Local energies of the spin-½ Heisenberg chain with a field along x

Each site n ∈ ℤ has a spin Sₙ of length ½ (ħ = 1), and

H = Σₙ [Sₙ·Sₙ₊₁ − 1.5 Sˣₙ].

Bound the ground-state energy per site, e, by Barta's inequality with Jastrow functions.

Bounds are rounded outwards (lower ones down, upper ones up), but a fraction's decimal after ≈ is rounded to the nearest. Gaps come from the printed bounds.

No pattern of turns by π about z, repeating every one or two sites, makes all off-diagonal elements negative. So replace each by minus its size, which gives an energy e′ ≤ e. The gaps below include e − e′. The ground state is then nonnegative, so for any ψ > 0, e′ is an average of the local energy Hψ/ψ per site over configurations, and at least its minimum.

For ψ = 1 the local energy is −0.5 on the repeated pattern ↑, −1.5 on ↑↓, −7/6 on ↑↑↓ and −1 on ↑↑↑↓, and a search of all patterns finds nothing lower than −1.5.

For ψ = Πₙ u^(2 SᶻₙSᶻₙ₊₁), lowering Sᶻₙ and raising Sᶻₙ₊₁ multiplies ψ by u^(−2Sᶻₙ₋₁ + 2Sᶻₙ₊₂); lowering Sᶻₙ, by u^(−2Sᶻₙ₋₁ − 2Sᶻₙ₊₁) (with the values before the move).

pattern | local energy | at u = 5/6
↑ | 0.25 − 0.75u⁻² | −0.8300
↑↓ | −0.25 − 1.25u² | −1.1181
↑↑↓ | −11/12 − 0.25u² | −1.0903
↑↑↑↓ | −0.625 − 0.1875(u⁻² + u²) | −1.0252
↑↑↓↓ | −0.75 − 0.25u⁻² | −1.1100

Each piece of the local energy depends on at most four consecutive spins, so a configuration is a path through overlapping words, and the lowest is a cycle. The table shows a few, including the lowest from a search of them all, the pattern ↑↓, so e ≥ −161/144 ≈ −1.1181. In units of 1/3600, the pieces that depend on a word's last spin and on none later add up to −2988 on ↑↑↑↑, −3600 on ↑↑↑↓, −4575 on ↑↑↓↑, −4392 on ↑↑↓↓, −3600 on ↑↓↑↑, −4025 on ↑↓↑↓, −3600 on ↑↓↓↑, −2988 on ↑↓↓↓, −2988 on ↓↑↑↑, −3600 on ↓↑↑↓, −4025 on ↓↑↓↑, −3600 on ↓↑↓↓, −4392 on ↓↓↑↑, −4575 on ↓↓↑↓, −3600 on ↓↓↓↑, −2988 on ↓↓↓↓. With V equal to −125 on ↑↑↑, −550 on ↑↑↓, 0 on ↑↓↑, −125 on ↑↓↓, −125 on ↓↑↑, 0 on ↓↑↓, −550 on ↓↓↑, −125 on ↓↓↓, adding V(word without its first spin) − V(word without its last) brings each to −4025 or more.

A matrix-product state of bond dimension 32 gives e ≤ −0.593. Each row below optimizes one factor for every product of z components of its type and of even degree. The factors printed above were simplified, so a row of the same type can do better. A gap is the distance to −0.593 as a fraction of |e| ≈ 0.593.

products | factors | e ≥ | gap | some lowest patterns | time
pairs, distance ≤ 1 | 1 | −1.113 | 88% | ↑↓, ↑↑↓↓ | 0.01 s
pairs, distance ≤ 2 | 2 | −1.077 | 82% | ↑↓, ↑↑↓↓, ↑↑↑↓↓↓ | 0.01 s
pairs, distance ≤ 3 | 3 | −1.068 | 80% | ↑, ↑↓, ↑↑↓↓ | 0.02 s
pairs, distance ≤ 4 | 4 | −1.066 | 80% | ↑, ↑↓, ↑↑↓↓ | 0.02 s
pairs, distance ≤ 5 | 5 | −1.066 | 80% | ↑, ↑↓, ↑↑↓↓ | 0.04 s
pairs, distance ≤ 6 | 6 | −1.066 | 80% | ↑, ↑↓, ↑↑↓↓ | 0.2 s
degree ≤ 4, distance ≤ 5 | 15 | −1.061 | 79% | ↑↓, ↑↑↓↓, ↑↑↑↑↓ | 0.2 s
degree ≤ 4, distance ≤ 6 | 26 | −1.061 | 79% | ↑↓, ↑↑↑↓, ↑↑↓↓ | 0.8 s

So local energies and that state give −1.061 ≤ e ≤ −0.593. The lower bound comes from the optimized factors of the row “degree ≤ 4, distance ≤ 6”, by a separate certificate that is not printed. For comparison, locally translation-invariant density matrices on six spins give e ≥ −0.605 (0.1 s), a gap of 0.012, which is 39 times narrower than the 0.468 of local energies. Altogether, with those density matrices, −0.605 ≤ e ≤ −0.593.